Raising a lower bound with T1 and T2 operators, a few at a time: 4 electrons in 4 orbitals of the anion C[CH-]N=O with its N–O bond stretched to 2.80 Å

The anion C₂H₄NO⁻ (SMILES C[CH-]N=O, with its heavy atoms numbered from the left), with its N–O bond stretched from 1.32 to 2.80 Å. Its heavy atoms lie in the xy plane. Bond lengths in Å: C2–N 1.28. We keep 4 electrons in 4 atom-centred combinations of RHF/6-31G orbitals, and freeze the other 28. They are 1 = pz(C2), 2 = pz(N), 3 = p(N), 4 = p(O).

Let a_p and b_p remove an up and a down electron from orbital p, and E_pq = a_p†a_q + b_p†b_q. Then H = Σ h_pq E_pq + ½ Σ (pq|rs) (E_pq E_rs − δ_qr E_ps) is defined by these rounded integrals, with h_pq = h_qp and (pq|rs) = (qp|rs) = (rs|pq). Any others are set to zero. That can drop small repulsion integrals. With that and the rounding, this H is only a model of the active space. Energies are in millihartree.
h11 = −1138, h22 = −1540, h33 = −1511, h44 = −555, h12 = −133, h34 = 33
(11|11) = 602, (11|22) = 347, (11|33) = 337, (11|44) = 151, (22|22) = 716, (22|33) = 595, (22|44) = 201, (33|33) = 615, (33|44) = 210, (44|44) = 768
(12|12) = 6, (13|13) = 2, (23|23) = 33, (34|34) = 3
(11|12) = −14, (22|12) = −20, (22|34) = 7, (33|12) = −15, (33|34) = 6, (44|34) = 20

E₀ is the lowest energy of this finite-basis H for N↑ = 2 up and N↓ = 2 down electrons. Write u_p = a_p†a_p and d_p = b_p†b_p for the occupations. ⟨H⟩ is linear in the moments, the expectation values of normal-ordered products, which make up the reduced density matrices (RDMs). As H is real, we can take the state to be real, so that a product and its adjoint have the same moment. We also average every state over exchanging up and down, so that ⟨d1⟩ = ⟨u1⟩ and so on. Minimizing ⟨H⟩ over all values of the moments that meet a chosen set of necessary conditions is a semidefinite program, and gives a lower bound (the variational 2-RDM method, or bootstrap).

The N-representability conditions that we impose are:
- Sum rules: ⟨(N↑ − 2)X⟩ = ⟨(N↓ − 2)X⟩ = 0, where X is 1, a_p†a_q or b_p†b_q.
- The square O†O has ⟨O†O⟩ ≥ 0 for every real combination O of the operators in a chosen basis, so that their moment matrix ⟨A†B⟩ is positive semidefinite. It has a block for each way of changing N↑ and N↓, up to exchanging them: a†a (with b†b and 1), a†b, aa, ba, a†a†, a†b†, a and a†. Complete blocks give the P (pair), Q (hole pair) and G (particle–hole) conditions.

For a cubic operator O, the three-body terms cancel in the anticommutator {O†, O} = O†O + OO†, which we take as its square. So ⟨{O†, O}⟩ ≥ 0 is one more condition on the same moments (Erdahl). Cubic operators in the basis get blocks of their own, with entries ⟨{A†, B}⟩. The blocks are a†aa (with b†ba) and b†aa, which if complete give the T2 condition, and aaa and baa, which give T1.

This H is small enough to diagonalize, so we do that first. To make a trial state, we take the main kets of the exact lowest state, and optimize and round their amplitudes. This trial state, which we don't normalize, gives an upper bound. In its kets, pq creates the singlet pair a_p†b_q† + a_q†b_p†, and pp creates a_p†b_p†.
ψ = 100|12 33⟩ + 81|11 33⟩ − 66|12 34⟩ + 55|22 33⟩ − 44|22 34⟩ − 36|11 34⟩ + 7|12 44⟩ − 6|14 23⟩ + 6|22 44⟩ − 5|11 22⟩ + 3|11 44⟩
Its energy is U ≈ −3204.566. The orbitals hold 1.04, 0.96, 1.56 and 0.44 electrons. By the gap we mean U minus the lower bound, and by a gain or loss a rise or fall of the lower bound. We also use E₀ to judge our progress and decide when to stop.

We start with every linear and quadratic operator in the basis. The bound is then −3207.543.

At each step we look for single operators or small groups that would rule out the current minimizer, and shortlist them, mainly by cheap estimates that use ψ. We try each candidate by solving again, and keep the one that raises the bound most per operator. Those that we show or work through are picked afterwards: the winner, and a sample that favours large gains and violations. Choices are made before rounding, and ties or very near ties are broken arbitrarily. Gains, losses and computed bounds follow from the rounded gaps, so a very small gain or loss shows as zero. Moments, matrix entries, weights and other diagnostics are each rounded from unrounded values, so they can disagree in the last digits, or show as zero when small. Numbers are computed in floating point unless they are called proved. Proved bounds are rounded outwards, and the windows between them come from the printed numbers. By the minimizer we mean the optimal moments, taken near their analytic centre if they aren't unique.

The dual solution is a certificate: it writes ⟨H⟩ as the bound plus nonnegative terms, such as weighted squares. A term's slack is its value in ψ, so the slacks add up to the gap and show where the bound, or ψ, falls short. In a tight certificate, an operator's square can therefore have a large weight only if the operator nearly annihilates ψ. A certificate's split into squares isn't unique, so squares that we quote in different places can come from different splits. If a square averages to −v at the minimizer, forcing it up to zero should raise the bound by about kv²/2, where k is its stiffness. A new operator often gains more than that, since it allows other squares too. One extra solve gives the stiffness of every square: 1/k = gᵀ(∇²Φ)⁻¹g, where g is the gradient of that average with respect to the independent moments, and Φ = −μ Σ log det is the interior-point solver's barrier, summed over the blocks and scalar inequalities, at the central path's point with μ = gap/200.

Step 1. The gap is 2.977. We try 22 candidates, and show 8.
Slack in each block or other part of the certificate, leaving out any that rounds to zero: a†a 2.34, a†b 0.25, aa 0.04, ba 0.10, a†a† 0.04, a†b† 0.21.
Terms with most slack, taking at most one from each block: the square of u2 + d2 − 0.64 u1 − 1.04 + … with weight 120 has 1.0; the square of a2†b1 − 0.87 a2†b2 + 0.46 a3†b3 − 0.44 a4†b3 + … with weight 35 has 0.22.
The off-diagonal moments that lower the minimizer's energy most, relative to ψ, are ⟨a2†b2†b3a3⟩ = −0.013 (−0.008 in ψ; coefficient 66 in ⟨H⟩, counting every term with this moment), ⟨d3a1†a2⟩ = 0.363 (0.358 in ψ; coefficient −60 in ⟨H⟩), ⟨a2†b3†b2a3⟩ = −0.018 (−0.014 in ψ; coefficient 66 in ⟨H⟩) and ⟨u3a1†a2⟩ = 0.3583 (0.3566 in ψ; coefficient −60 in ⟨H⟩).
add | lowest eigenvector of the enlarged matrix | eigenvalue −v | eigenvector's square in ψ | k | kv²/2 | gain
a4†a2a1, b1†b3a2, b2†b3a1 | 0.8 a4†a2a1 + 0.5 b1†b3a2 + 0.3 b2†b3a1 | −0.0068 | 0.0023 | 15000 | 0.35 | 0.281
b1†a3a2, b1†a4a2, b2†a3a1, b2†a4a2, b4†a2a1 | 0.7 b4†a2a1 − 0.5 b2†a3a1 − 0.5 b1†a3a2 − 0.2 b2†a4a2 + … | −0.0085 | 0.00065 | 17000 | 0.61 | 0.854
b1†a3a2, b2†a3a1, b4†a2a1 | 0.8 b4†a2a1 − 0.5 b1†a3a2 − 0.3 b2†a3a1 | −0.0072 | 0.00086 | 17000 | 0.44 | 0.384
b1†a3a2, b4†a2a1 | b4†a2a1 − 0.1 b1†a3a2 | −0.0019 | 0.0012 | 94000 | 0.17 | 0.306
b1†a4a3, b3†a3a1, b4†a3a1 | b1†a4a3 − 0.1 b3†a3a1 + 0.05 b4†a3a1 | −0.0014 | 0.00082 | 210000 | 0.21 | 0.255
b1a3a1, b2a3a1, b1a4a1, b2a4a2, b4a4a3 | 0.7 b4a4a3 + 0.5 b2a4a2 − 0.5 b1a4a1 + 0.2 b2a3a1 + … | −0.0085 | 0.00065 | 17000 | 0.61 | 0.854
b2a3a1, b1a4a1, b4a4a3 | b4a4a3 − 0.2 b1a4a1 − 0.06 b2a3a1 | −0.0025 | 0.0012 | 67000 | 0.21 | 0.343
b1a4a1, b2a4a2, b4a4a3 | 0.8 b4a4a3 − 0.5 b1a4a1 + 0.3 b2a4a2 | −0.0072 | 0.00086 | 17000 | 0.44 | 0.384
We keep b1†a3a2, b1†a4a2, b2†a3a1, b2†a4a2 and b4†a2a1.

Step 2. The gap is 2.123. We try 22 candidates, and show 9.
(a) The minimizer has ⟨u3d4⟩ = 0.220 (0.214 in ψ) and ⟨a1†b4†b2a4⟩ = −0.0038 (−0.0009 in ψ; coefficient 0 in ⟨H⟩). For A = b4†a4a3, B = b1†a3a2 and C = b2†a3a1,
⟨{A†, A}⟩ = ⟨u4⟩ + ⟨u3u4⟩ − ⟨u3d4⟩ − ⟨u4d4⟩ = 0.0007
⟨{A†, B}⟩ = ⟨a1†b4†b2a4⟩ = −0.0038, ⟨{B†, B}⟩ = ⟨u1⟩ − ⟨u1d2⟩ − ⟨u1d3⟩ + ⟨u2u3⟩ = 0.113
⟨{A†, C}⟩ = ⟨a1†b4†b2a4⟩ = −0.0038, ⟨{B†, C}⟩ = −⟨a1†b1†b2a2⟩ = −0.143, ⟨{C†, C}⟩ = ⟨u2⟩ + ⟨u1u3⟩ − ⟨u1d2⟩ − ⟨u2d3⟩ = 0.194
So O = A + 0.5B + 0.4C has ⟨{O†, O}⟩ = −0.0041, against 0.0013 in ψ.
Adding b4†a4a3 would give the enlarged matrix the lowest eigenvalue −0.0042, whose eigenvector's square has stiffness 7200, which suggests a gain of 0.064. It gains 0.066.
(b) The minimizer has ⟨a1†a3†a4a2⟩ = −0.196 (−0.189 in ψ; coefficient 0 in ⟨H⟩) and ⟨d1a1†a2⟩ = 0.2400 (0.2425 in ψ; coefficient −56 in ⟨H⟩). For A = b1†a3a2, B = b1†a3a1, C = b1†a4a2 and D = b2†a3a1,
⟨{A†, A}⟩ = ⟨u1⟩ − ⟨u1d2⟩ − ⟨u1d3⟩ + ⟨u2u3⟩ = 0.1128
⟨{A†, B}⟩ = −⟨d1a1†a2⟩ + ⟨u3a1†a2⟩ = 0.1173, ⟨{B†, B}⟩ = ⟨u1⟩ + ⟨u1u3⟩ − ⟨u1d1⟩ − ⟨u1d3⟩ = 0.330
⟨{A†, C}⟩ = −⟨d1a3†a4⟩ + ⟨u2a3†a4⟩ = 0.0077, ⟨{B†, C}⟩ = ⟨a1†a3†a4a2⟩ = −0.1955, ⟨{C†, C}⟩ = ⟨u1⟩ − ⟨u1d2⟩ − ⟨u1d4⟩ + ⟨u2u4⟩ = 0.194
⟨{A†, D}⟩ = −⟨a1†b1†b2a2⟩ = −0.1429, ⟨{B†, D}⟩ = ⟨a1†a2⟩ − ⟨d1a1†a2⟩ − ⟨d3a1†a2⟩ = −0.145, ⟨{C†, D}⟩ = 0, ⟨{D†, D}⟩ = ⟨u2⟩ + ⟨u1u3⟩ − ⟨u1d2⟩ − ⟨u2d3⟩ = 0.194
So O = A − 0.6B − 0.6C + 0.3D has ⟨{O†, O}⟩ = −0.0054, against 0.0072 in ψ.
Adding b1†a3a1 would give eigenvalue −0.0051 and stiffness 33000, so we expect 0.43. It gains 0.739.
Gains from other candidates: b2†a4a1 → 0.577; b1a2a1 and b4a3a1 → 0.011; b1a2a1 and b3a4a1 → 0.011; b3a4a1 and b1a4a3 → 0.017; b4a4a1, b3a4a2 and b2a4a3 → 0.127; b4a3a2 and b2a4a3 → 0.062; b3a4a2 and b2a4a3 → 0.110.
We keep b1†a3a1, which takes two electrons from pz(C2) and p(N) and puts one into pz(C2). The new certificate has b1†a3a1 in the square of b1†a3a2 + b2†a3a1 − 0.72 b1†a4a2 − 0.32 b1†a3a1 + …, with weight 105.

Step 3. The gap is 1.384. We try 22 candidates.
Slack by part: a†a 0.83, a†b 0.31, aa 0.02, ba 0.05, a†a† 0.02, a†b† 0.08, b†aa 0.07.
Terms with most slack: the square of u2 + d2 + 0.99 u3 − 1.55 + … with weight 70 has 0.46; the square of a2†b1 − 0.91 a2†b2 − 0.79 a1†b2 + 0.29 a1†b1 + … with weight 127 has 0.28.
As a check, we then solve for each operator not yet in block b†aa, with these gains: b1†a2a1 → 0.000; b1†a4a1 → 0.045; b1†a4a3 → 0.000; b2†a2a1 → 0.000; b2†a4a1 → 0.014; b2†a3a2 → 0.068; b2†a4a3 → 0.005; b3†a2a1 → 0.093; b3†a3a1 → 0.000; b3†a4a1 → 0.000; b3†a3a2 → 0.000; b3†a4a2 → 0.000; b3†a4a3 → 0.299; b4†a3a1 → 0.000; b4†a4a1 → 0.000; b4†a3a2 → 0.000; b4†a4a2 → 0.000; b4†a4a3 → 0.103.
And for each not yet in block baa: b1a2a1 → 0.000; b2a2a1 → 0.005; b3a2a1 → 0.000; b4a2a1 → 0.000; b1a3a1 → 0.000; b2a3a1 → 0.000; b3a3a1 → 0.000; b4a3a1 → 0.000; b1a4a1 → 0.000; b2a4a1 → 0.000; b3a4a1 → 0.000; b4a4a1 → 0.000; b1a3a2 → 0.000; b2a3a2 → 0.000; b3a3a2 → 0.000; b4a3a2 → 0.000; b1a4a2 → 0.000; b2a4a2 → 0.000; b3a4a2 → 0.000; b4a4a2 → 0.000; b1a4a3 → 0.000; b2a4a3 → 0.000; b3a4a3 → 0.019; b4a4a3 → 0.000.
The best of these is also the best of our candidates. We keep b3†a4a3, which takes two electrons from p(N) and p(O) and puts one into p(N).

Step 4. The gap is 1.085. We try 23 candidates, and show 10.
(a) The minimizer has ⟨u3d3⟩ = 0.562 (0.567 in ψ) and ⟨u4⟩ = 0.2194 (0.2178 in ψ). For A = b3a4a3 and B = b1a4a2,
⟨{A†, A}⟩ = 1 − 2⟨u3⟩ − ⟨u4⟩ + ⟨u3u4⟩ + ⟨u3d3⟩ + ⟨u3d4⟩ = −0.00008
⟨{A†, B}⟩ = ⟨a1†b2†b3a3⟩ = 0.011, ⟨{B†, B}⟩ = 1 − ⟨u1⟩ − ⟨u2⟩ − ⟨u4⟩ + ⟨u1d2⟩ + ⟨u1d4⟩ + ⟨u2u4⟩ = 0.33
So O = A − 0.03B has ⟨{O†, O}⟩ = −0.00044, against 0.00020 in ψ.
Adding b1a4a2 and b3a4a3 would give eigenvalue −0.00044 and stiffness 170000, so we expect 0.016. They gain 0.019, and separately they gain 0.000 and 0.001.
(b) The minimizer has ⟨u3d3⟩ = 0.562 (0.567 in ψ) and ⟨u4⟩ = 0.2194 (0.2178 in ψ). For A = b3a4a3 and B = b2a4a2,
⟨{A†, A}⟩ = 1 − 2⟨u3⟩ − ⟨u4⟩ + ⟨u3u4⟩ + ⟨u3d3⟩ + ⟨u3d4⟩ = −0.00008
⟨{A†, B}⟩ = ⟨a2†b2†b3a3⟩ = −0.0089, ⟨{B†, B}⟩ = 1 − 2⟨u2⟩ − ⟨u4⟩ + ⟨u2u4⟩ + ⟨u2d2⟩ + ⟨u2d4⟩ = 0.19
So O = A + 0.05B has ⟨{O†, O}⟩ = −0.00050, against 0.00017 in ψ.
Adding b2a4a2 and b3a4a3 would give eigenvalue −0.00049 and stiffness 200000, so we expect 0.024. They gain 0.028, and separately they gain 0.000 and 0.001.
(c) For A = b3†a2a1, B = b1†a3a2 and C = b2†a3a1,
⟨{A†, A}⟩ = ⟨u3⟩ + ⟨u1u2⟩ − ⟨u1d3⟩ − ⟨u2d3⟩ = −0.00008
⟨{A†, B}⟩ = ⟨a1†b1†b3a3⟩ = −0.0053, ⟨{B†, B}⟩ = ⟨u1⟩ − ⟨u1d2⟩ − ⟨u1d3⟩ + ⟨u2u3⟩ = 0.115
⟨{A†, C}⟩ = −⟨a2†b2†b3a3⟩ = 0.0089, ⟨{B†, C}⟩ = −⟨a1†b1†b2a2⟩ = −0.144, ⟨{C†, C}⟩ = ⟨u2⟩ + ⟨u1u3⟩ − ⟨u1d2⟩ − ⟨u2d3⟩ = 0.194
So O = A − 0.2B − 0.2C has ⟨{O†, O}⟩ = −0.00068, against 0.00011 in ψ.
Adding b3†a2a1 would give eigenvalue −0.00095 and stiffness 75000, so we expect 0.034. It gains 0.089.
Gains from other candidates: b1†a4a1 → 0.046; b2†a3a2 → 0.045; b4†a4a3 → 0.008; b1a2a1 and b2a2a1 → 0.006; b2a4a1 and b3a4a3 → 0.017; b2a3a2 and b3a4a3 → 0.004; b3a4a3 → 0.001.
We keep b3†a2a1, which takes two electrons from pz(C2) and pz(N) and puts one into p(N).

Step 5. The gap is 0.996. We try 12 candidates, and show 5.
Terms with most slack: the square of u3 + d3 + 0.95 u2 − 1.52 + … with weight 74 has 0.44; the square of b1a1 + 0.89 b2a2 − 0.63 b2a1 − 0.63 b1a2 + … with weight 77 has 0.10.
(a) The minimizer has ⟨a1†a4†a3a2⟩ = −0.138 (−0.148 in ψ; coefficient 0 in ⟨H⟩) and ⟨u1u4⟩ = 0.104 (0.109 in ψ). For A = b1†a4a1, B = b2†a4a2, C = b1†a3a2 and D = b2†a3a1,
⟨{A†, A}⟩ = ⟨u1⟩ + ⟨u1u4⟩ − ⟨u1d1⟩ − ⟨u1d4⟩ = 0.3524
⟨{A†, B}⟩ = −⟨a1†b2†b1a2⟩ = −0.3440, ⟨{B†, B}⟩ = ⟨u2⟩ + ⟨u2u4⟩ − ⟨u2d2⟩ − ⟨u2d4⟩ = 0.3362
⟨{A†, C}⟩ = ⟨a1†a4†a3a2⟩ = −0.1376, ⟨{B†, C}⟩ = −⟨a1†b4†b3a2⟩ = 0.1360, ⟨{C†, C}⟩ = ⟨u1⟩ − ⟨u1d2⟩ − ⟨u1d3⟩ + ⟨u2u3⟩ = 0.1149
⟨{A†, D}⟩ = −⟨a1†b3†b4a2⟩ = 0.2022, ⟨{B†, D}⟩ = ⟨a1†a3†a4a2⟩ = −0.1936, ⟨{C†, D}⟩ = −⟨a1†b1†b2a2⟩ = −0.1446, ⟨{D†, D}⟩ = ⟨u2⟩ + ⟨u1u3⟩ − ⟨u1d2⟩ − ⟨u2d3⟩ = 0.1944
So O = A + B − 0.54C − 0.48D has ⟨{O†, O}⟩ = −0.0026, against 0.0015 in ψ.
Adding b1†a4a1 would give eigenvalue −0.0021 and stiffness 14000, so we expect 0.031. It gains 0.082.
(b) For A = b3†a2a1, B = b4†a4a3 and C = b1†a3a1,
⟨{A†, A}⟩ = ⟨u3⟩ + ⟨u1u2⟩ − ⟨u1d3⟩ − ⟨u2d3⟩ = 0.000593
⟨{A†, B}⟩ = 0, ⟨{B†, B}⟩ = ⟨u4⟩ + ⟨u3u4⟩ − ⟨u3d4⟩ − ⟨u4d4⟩ = 0.00144
⟨{A†, C}⟩ = −⟨a1†b2†b3a3⟩ = −0.01131, ⟨{B†, C}⟩ = ⟨a1†b4†b1a4⟩ = −0.01397, ⟨{C†, C}⟩ = ⟨u1⟩ + ⟨u1u3⟩ − ⟨u1d1⟩ − ⟨u1d3⟩ = 0.336
So O = A + 0.53B + 0.06C has ⟨{O†, O}⟩ = −0.000039, against 0.000029 in ψ.
Adding b4†a4a3 would give eigenvalue −0.00029 and stiffness 4500, so we expect less than 0.001. It gains 0.002.
Gains from other candidates: b2†a4a1 → 0.029; b2†a3a2 → 0.080; b4a2a1, b2a4a1 and b1a4a2 → 0.000.
We keep b1†a4a1, which takes two electrons from pz(C2) and p(O) and puts one into pz(C2). To see why b2†a4a2 and b1†a4a1 go together, note that (b2†a4a2)†|12 33⟩ = −(b1†a4a1)†|12 33⟩. So this ket of ψ is annihilated by the adjoint of b2†a4a2 + b1†a4a1. Its square averages to 0.0014 in ψ, against 0.33 for b2†a4a2 alone. The new certificate has b1†a4a1 in the square of b4†a2a1 + 0.82 b2†a4a2 + 0.75 b1†a4a1 − 0.022 b3†a4a3 + …, with weight 88, and its cross terms with b1†a4a1 supply 3.0 of the coefficient 4 of ⟨a1†b3†b1a3⟩ in ⟨H⟩.

Step 6. The gap is 0.914. We try 9 candidates, and show 3.
Slack by part: a†a 0.63, a†b 0.05, ba 0.11, a†b† 0.04, b†aa 0.08.
The minimizer has ⟨d4a1†a2⟩ = 0.093 (0.097 in ψ; coefficient 0 in ⟨H⟩) and ⟨u1u4⟩ = 0.1067 (0.1094 in ψ). For A = b2†a4a2, B = b1†a4a1, C = b2†a4a1 and D = b1†a4a2,
⟨{A†, A}⟩ = ⟨u2⟩ + ⟨u2u4⟩ − ⟨u2d2⟩ − ⟨u2d4⟩ = 0.3333
⟨{A†, B}⟩ = −⟨a1†b2†b1a2⟩ = −0.34403, ⟨{B†, B}⟩ = ⟨u1⟩ + ⟨u1u4⟩ − ⟨u1d1⟩ − ⟨u1d4⟩ = 0.3562
⟨{A†, C}⟩ = ⟨u4a1†a2⟩ − ⟨d2a1†a2⟩ = −0.1141, ⟨{B†, C}⟩ = ⟨a1†a2⟩ − ⟨d1a1†a2⟩ − ⟨d4a1†a2⟩ = 0.1172, ⟨{C†, C}⟩ = ⟨u2⟩ + ⟨u1u4⟩ − ⟨u1d2⟩ − ⟨u2d4⟩ = 0.1160
⟨{A†, D}⟩ = ⟨a1†a2⟩ − ⟨d2a1†a2⟩ − ⟨d4a1†a2⟩ = 0.1494, ⟨{B†, D}⟩ = −⟨d1a1†a2⟩ + ⟨u4a1†a2⟩ = −0.1464, ⟨{C†, D}⟩ = −⟨a1†b1†b2a2⟩ = −0.1444, ⟨{D†, D}⟩ = ⟨u1⟩ − ⟨u1d2⟩ − ⟨u1d4⟩ + ⟨u2u4⟩ = 0.193
So O = A + 0.95B − 0.5C − 0.4D has ⟨{O†, O}⟩ = −0.0023, against 0.00067 in ψ.
Adding b2†a4a1 would give eigenvalue −0.0025 and stiffness 27000, so we expect 0.084. It gains 0.108.
Gains from other candidates: b2†a3a2 → 0.097; b4†a4a3 → 0.010.
We keep b2†a4a1, which takes two electrons from pz(C2) and p(O) and puts one into pz(N).

Step 7. The gap is 0.806. We try 16 candidates, and show 4.
add | eigenvector | −v | in ψ | k | kv²/2 | gain
b1†a2a1, b2†a2a1, b4†a4a1 | b2†a2a1 + 0.2 b1†a2a1 + 0.06 b4†a4a1 | −0.00012 | 0.00046 | 260000 | 0.002 | 0.002
b2†a3a2 | 0.5 b2†a3a2 + 0.5 b1†a3a2 + 0.4 b2†a3a1 + 0.4 b1†a3a1 + … | −0.00058 | 0.000061 | 290000 | 0.049 | 0.054
b4†a4a3 | 0.7 b4†a4a3 − 0.5 b2†a3a1 − 0.4 b1†a3a2 − 0.2 b2†a4a1 + … | −0.0010 | 0.00007 | 7300 | 0.004 | 0.013
b1a2a1, b3a3a1 | b1a2a1 − 0.03 b3a3a1 | −0.00010 | 0.00019 | 530000 | 0.003 | 0.002
We keep b2†a3a2, which takes two electrons from pz(N) and p(N) and puts one into pz(N). Note that b1†a3a1|12 33⟩ = −b2†a3a2|12 33⟩. So this ket of ψ is annihilated by b1†a3a1 + b2†a3a2. Its square averages to 0.0014 in ψ, against 0.33 for b1†a3a1 alone. The new certificate has b2†a3a2 in the square of b2†a3a2 − 0.91 b1†a4a2 + 0.83 b1†a3a2 + 0.68 b1†a3a1 + 0.26 b2†a4a2 + …, with weight 54, and its cross terms with b2†a3a2 supply all of the coefficient 28 of ⟨u2a3†a4⟩ in ⟨H⟩.

Step 8. The gap is 0.752. We try 13 candidates, and show 6.
Gains from some candidates: a3†a4a2, b3†b1a4, b3†b2a4, b4†b2a3 and b4†b2a4 → 0.032; b1†a4a3, b3†a4a1, b3†a4a2 and b4†a3a1 → 0.057; b1†a4a3 and b3†a4a2 → 0.002; b3†a4a1, b3†a3a2, b3†a4a2, b4†a3a1 and b4†a4a1 → 0.153; b1a2a1, b3a3a1 and b2a4a3 → 0.011; b3a3a1, b3a4a1, b3a3a2, b4a3a2 and b4a4a2 → 0.153.
A larger group can help where its members can't. So when progress is slow, we may also add many of a block's operators at once, and repeatedly drop those that the certificate needs least. Of the groups along the way that are small enough for one step (never over 14) and keep over 15% of the gain that the pruning starts with, we take the one that gains most per operator. Blocks that are hardly violated or lack fewer than four operators are left out. A dash means that the operators added gain too little to be worth pruning, or that pruning left no such group. In block a†aa the pruning starts from only 64 of the missing operators.
block | lowest eigenvalue if complete | missing operators | gain from all | group left by pruning | its gain | per operator
a†aa | −0.0058 | 88 | 0.567 | u1a2, u2a1, u3a1, u4a2, b1†b3a3, b1†b3a4, b1†b4a4, b2†b1a1, d2a1, d2a2, b2†b4a4, d3a1, d3a2, d4a2 | 0.140 | 0.010
b†aa | −0.0036 | 13 | 0.251 | b1†a4a3, b3†a4a1, b3†a4a2, b4†a3a1, b4†a4a1, b4†a4a2 | 0.221 | 0.037
baa | −0.0036 | 24 | 0.251 | b1a2a1, b3a3a1, b4a3a1, b3a3a2, b4a3a2, b4a4a2 | 0.221 | 0.037
We keep b1a2a1, b3a3a1, b4a3a1, b3a3a2, b4a3a2 and b4a4a2.

Step 9. The gap is 0.531. We try 9 candidates, and show 6.
Terms with most slack: the square of u2 + d2 + 0.75 u3 − 1.58 + … with weight 108 has 0.30.
add | eigenvector | −v | in ψ | k | kv²/2 | gain
b4†a4a3 | 0.7 b4†a4a3 + 0.5 b2†a3a1 + 0.4 b1†a3a2 − 0.2 b1†a4a1 + … | −0.00061 | 0.000031 | 8000 | 0.001 | 0.009
b2a2a1 | 0.8 b1a2a1 − 0.6 b2a2a1 − 0.1 b4a4a2 − 0.1 b3a3a1 + … | −0.000079 | 0.000020 | 640000 | 0.002 | 0.005
b4a4a1 | 0.6 b4a3a1 + 0.6 b3a3a1 − 0.4 b4a4a1 + 0.2 b4a3a2 + … | −0.00064 | 0.00021 | 57000 | 0.012 | 0.020
b3a4a2 | 0.7 b3a4a2 − 0.5 b4a4a2 + 0.3 b3a3a2 − 0.3 b4a3a1 + … | −0.00067 | 0.00017 | 46000 | 0.010 | 0.015
b1a4a3 | 0.8 b1a4a3 − 0.3 b4a3a2 − 0.3 b3a3a2 + 0.3 b4a4a2 + … | −0.00016 | 0.000081 | 31000 | <0.001 | 0.003
b2a4a3 | 0.7 b2a4a3 − 0.4 b1a2a1 + 0.3 b4a3a2 − 0.3 b4a4a2 + … | −0.00011 | 0.000090 | 21000 | <0.001 | 0.003
We keep b4a4a1, which takes three electrons from pz(C2) and p(O).

Step 10. The gap is 0.511. We try 8 candidates, and show 5.
Slack by part: a†a 0.33, ba 0.04, a†b† 0.09, b†aa 0.02, baa 0.03.
Gains from some candidates: b4†a4a3 → 0.001; b2a2a1 → 0.005; b3a4a1 → 0.002; b3a4a2 → 0.001; b2a4a3 → 0.002.
We again add many operators at once and prune them. In block a†aa the pruning starts from only 64 of the missing operators.
block | lowest eigenvalue if complete | missing operators | gain from all | group left by pruning | its gain | per operator
a†aa | −0.0027 | 88 | 0.326 | u1a2, u3a1, u4a1, u4a2, b1†b3a3, b2†b1a1, d2a2, b2†b3a3, d3a2, b3†b2a3, b3†b1a4, b3†b2a4, d4a2, b4†b2a3 | 0.071 | 0.0051
b†aa | −0.00014 | 13 | 0.010 | – | – | –
baa | −0.00014 | 17 | 0.010 | – | – | –
We keep u1a2, u3a1, u4a1, u4a2, b1†b3a3, b2†b1a1, d2a2, b2†b3a3, d3a2, b3†b2a3, b3†b1a4, b3†b2a4, d4a2 and b4†b2a3.

Step 11. The gap is 0.440. We try 35 candidates, and show 6.
add | eigenvector | −v | in ψ | k | kv²/2 | gain
a3†a4a2, b3†b4a1 | 0.7 u1a2 + 0.4 u3a1 + 0.3 u4a1 − 0.3 d3a2 + … | −0.00025 | 0.00014 | 2600000 | 0.081 | 0.086
b3†b1a3 | 0.6 u1a2 + 0.4 u3a1 + 0.4 u4a1 + 0.07 b3†b1a3 + … | −0.00012 | 0.00014 | 7300000 | 0.053 | 0.050
b4†a4a3 | 0.5 b4†a4a3 − 0.4 b1†a3a2 − 0.4 b2†a3a2 − 0.3 b3†a4a3 + … | −0.000088 | 0.000015 | 4500 | <0.001 | 0.000
b3a4a1 | 0.5 b3a3a1 + 0.4 b4a3a1 − 0.4 b3a3a2 + 0.3 b3a4a1 + … | −0.000018 | 0.00019 | 690000 | <0.001 | 0.001
b1a4a3 | 0.6 b4a3a1 − 0.6 b1a4a3 + 0.4 b3a3a1 − 0.3 b4a4a1 + … | −0.00040 | 0.000074 | 12000 | 0.001 | 0.012
b2a4a3 | 0.7 b2a4a3 + 0.5 b4a3a2 − 0.4 b4a4a2 + 0.3 b3a3a2 + … | −0.00064 | 0.000062 | 6200 | 0.001 | 0.002
We keep b3†b1a3, which takes two electrons from pz(C2) and p(N) and puts one into p(N).

In tables, O combines the new operators, and perhaps some already in the basis, so that its square has a negative average at the minimizer.

Steps 12 to 14, showing only what we keep:
step | gap | add | O | ⟨{O†, O}⟩ | in ψ | gain
12 | 0.390 | b4†b3a1 | (no short one found with round coefficients and a sizeable violation) | – | – | 0.033
13 | 0.357 | b4†b1a3 | (no short one found with round coefficients and a sizeable violation) | – | – | 0.014
14 | 0.343 | u2a1, b1†b2a2, d4a1 | (no short one found with round coefficients and a sizeable violation) | – | – | 0.038

At step 9 we also tried adding many operators at once and pruning them, but got no better small group. With 38 operators added, the bound is −3204.871 and the gap is 0.305. We stop here to keep the program small.

To judge what completing one block would gain, we can add up kv²/2 over the negative eigenvectors that it would have at the last minimizer:
block | lowest eigenvalue | Σ kv²/2 | gain
a†aa | −0.0012 | 0.014 | 0.120
b†aa | −0.00082 | 0.002 | 0.007
aaa | 0 | 0 | 0.000
baa | −0.00082 | 0.002 | 0.007
Completing every cubic block would leave a gap of 0.185.

Call an orbital full if it holds over 1.5 electrons in ψ, empty if under 0.5, and otherwise half-full. This is what the bound loses when a whole class of operators is taken out of the basis, leaving aside the constant and any linear operators:
takes electrons from | puts them into | operators | loss
half-full, half-full | half-full | 5 | 0.206
full, half-full | full | 4 | 0.206
empty, half-full | empty | 4 | 0.206
full, full | half-full | 2 | 0.099
empty, half-full | full | 2 | 0.138
full, half-full | empty | 3 | 0.135
full, half-full | half-full | 4 | 0.422
empty, half-full | half-full | 4 | 0.545
half-full, half-full | full | 1 | 0.033
empty, full | full | 1 | 0.254
half-full, half-full | empty | 1 | 0.033
half-full, half-full, half-full | – | 1 | 0.001
full, full, half-full | – | 2 | 0.039
empty, full, half-full | – | 2 | 0.037
empty, empty, half-full | – | 2 | 0.037

The sum-of-squares certificate for the conditions that we chose, rounded to rational numbers and verified in exact arithmetic, proves E₀ ≥ −3204.872. These are some of its main squares:
weight | operator | slack
286 | u1a2 + 0.51 u3a1 + 0.47 u4a1 − 0.35 d3a2 + … | 0.079
119 | b4†a2a1 − 0.54 b1†a3a2 − 0.48 b2†a3a1 − 0.41 b3†a4a3 + … | 0.001
79 | b1†a4a2 + 0.83 b3†a2a1 + 0.73 b2†a4a1 − 0.57 b1†a3a2 + … | 0.007
34 | b2†a4a2 + 0.76 b1†a4a1 − 0.72 b3†a4a3 + 0.16 b2†a3a1 + … | 0.002
27 | b4a3a2 − 0.86 b4a4a2 + 0.51 b3a3a2 − 0.47 b4a4a1 + … | 0.003
6.9 | b3†a2a1 − 0.98 b2†a3a1 − 0.97 b1†a3a2 − 0.9 b3†a4a3 + … | 0.0003
Note that (b2†a4a1)†|22 33⟩ = −(b1†a4a2)†|11 33⟩. These kets have amplitudes 55 and 81 in ψ, so they cancel in the adjoint of b2†a4a1 + 0.68 b1†a4a2. Its square averages to 0.0080 in ψ, against 0.12 for b2†a4a1 alone.
Note that (b4a3a2)†|12 34⟩ = −(b4a4a2)†|12 33⟩. These kets have amplitudes −66 and 100 in ψ, so they cancel in the adjoint of b4a3a2 − 0.66 b4a4a2. Its square averages to 0.15 in ψ, against 0.23 for b4a3a2 alone.
Note that b1†a3a2|22 33⟩ = −b2†a3a1|11 33⟩. These kets have amplitudes 55 and 81 in ψ, so they cancel in b1†a3a2 + 0.68 b2†a3a1. Its square averages to 0.0080 in ψ, against 0.12 for b1†a3a2 alone.

With the trial state, we have proved −3204.872 ≤ E₀ ≤ −3204.565, a window of 0.307. Our earlier diagonalization gave E₀ ≈ −3204.576, so the lower bound is off by 0.296 and the upper by 0.011.